Temple's bound with a proved gap for 6-vinylfulvene in the Hubbard model

The molecule is C₈H₈, with the SMILES C=CC=C1C=CC=C1. Its eight carbons, numbered in that order, have one π orbital each, and the eight bonds are 1–2–…–8 and 4–8. The Hamiltonian is H = −t Σ hᵢⱼ + U Σ nᵢ↑nᵢ↓, where hᵢⱼ = Σσ (c†ᵢσ cⱼσ + h.c.) hops along a bond. Here t = 1 and U = 0.5, so energies are in units of t.

With eight π electrons and total spin 0, this finite lattice model has 1,764 multiplets, with energies E₀ ≤ E₁ ≤ …. We bound E₀ from both sides, using only products of the Hamiltonian with vectors.

Bounds are rounded outwards: lower ones (including Temple's ρ) down, and upper ones (the mean energies) up. Differences and percentages come from the printed numbers.

Temple's inequality says that a state with mean energy m and variance σ² gives E₀ ≥ m − σ²/(ρ − m), provided that m < ρ ≤ E₁. It follows from ⟨(H − E₀)(H − ρ)⟩ ≥ 0. A Ritz value for E₁ is an upper bound, so it can't serve as ρ. But the repulsion is positive, so no level Eⱼ falls as U grows, and at U = 0 all are known. The Hückel levels are −2.165, −1.474, −0.769, −0.618, 0.163, 1.264, 1.618 and 1.982. Listing their occupations from the lowest up, the free singlets begin:

level | occupations | energy
E₀ | 2222 | −10.052
E₁ | 22211 | −9.271
E₂ | 22121 | −9.120
E₃ | 22202 | −8.490
E₄ | 21221 | −8.415
E₅ | 22112 | −8.339

The free E₁ gives ρ = −9.271, but at U = 0.5 the best trial state has m = −9.067277, which is above it. So start from E₃ ≥ −8.491 and raise U in steps, with the start and the steps planned from the numerical low spectrum up to the final U. Eⱼ ≥ x means that at most j levels lie below x, so finding i of them in a window under x leaves at most j − i below the window, there and at all larger U. Residuals verify each value to 10⁻⁴ (<0.01 s in all, without the planning).

U | known | eigenvalues found below that | conclusion
0.3 | E₃ ≥ −8.491 | −8.5063 | E₂ ≥ −8.507
0.35 | E₂ ≥ −8.507 | −8.5957 | E₁ ≥ −8.596

So ρ = −8.596 is valid at U = 0.5, whereas such a chain from E₂ is estimated to end near −9.17. The trial states are Lanczos vectors grown from the free ground singlet, which has Σ⟨nᵢ↑nᵢ↓⟩ = 0.143 + 0.256 + 0.132 + 0.288 + 2×0.312 + 2×0.302 = 2.047, and so m ≈ −10.052 + 0.5×2.047. The tridiagonal matrix begins with −9.03, −3.82, −3.77, −2.12, −0.79 on its diagonal and 0.42, 1.65, 2.79, 3.98 beside it. Lehmann's bound is Temple's for the vector of the same Krylov space that makes it highest. Widths are shares of the 0.0393 that m gains in all.

Lanczos steps | m ≥ E₀ | σ² | ρ − m | Temple | width | Lehmann | width
0 | −9.028 | 0.174 | 0.432 | −9.44 | 1048% | −9.44 | 1048%
1 | −9.0615 | 0.0171 | 0.4655 | −9.099 | 95% | −9.095 | 85%
2 | −9.0651 | 0.00578 | 0.4691 | −9.078 | 33% | −9.0739 | 22%
3 | −9.0662 | 0.00322 | 0.4702 | −9.0731 | 18% | −9.0699 | 9.4%
4 | −9.06681 | 0.00155 | 0.47081 | −9.0702 | 8.6% | −9.0684 | 4.0%
6 | −9.06719 | 0.000355 | 0.47119 | −9.06795 | 1.9% | −9.06756 | 0.94%
8 | −9.067266 | 0.000056 | 0.471266 | −9.06739 | 0.32% | −9.067331 | 0.17%
10 | −9.067277 | 0.0000090 | 0.471277 | −9.067297 | 0.051% | −9.067289 | 0.031%

Taking E₀ ≈ −9.067277, after no steps the upper bound is off by 0.039 and Temple's by 0.37. The inequality allows the admixed states to sit at ρ, 0.471 above E₀, while their typical excitation energy σ²/(m − E₀) is 0.174/0.039 ≈ 4.5. The numerical E₁ ≈ −8.319 in place of ρ would narrow Temple's last bracket by a factor of 1.59. Temple's last bound is −9.067297, and Lehmann's best gives −9.067289 ≤ E₀ ≤ −9.067277. This singlet is nondegenerate, with the next at least 0.471277 higher.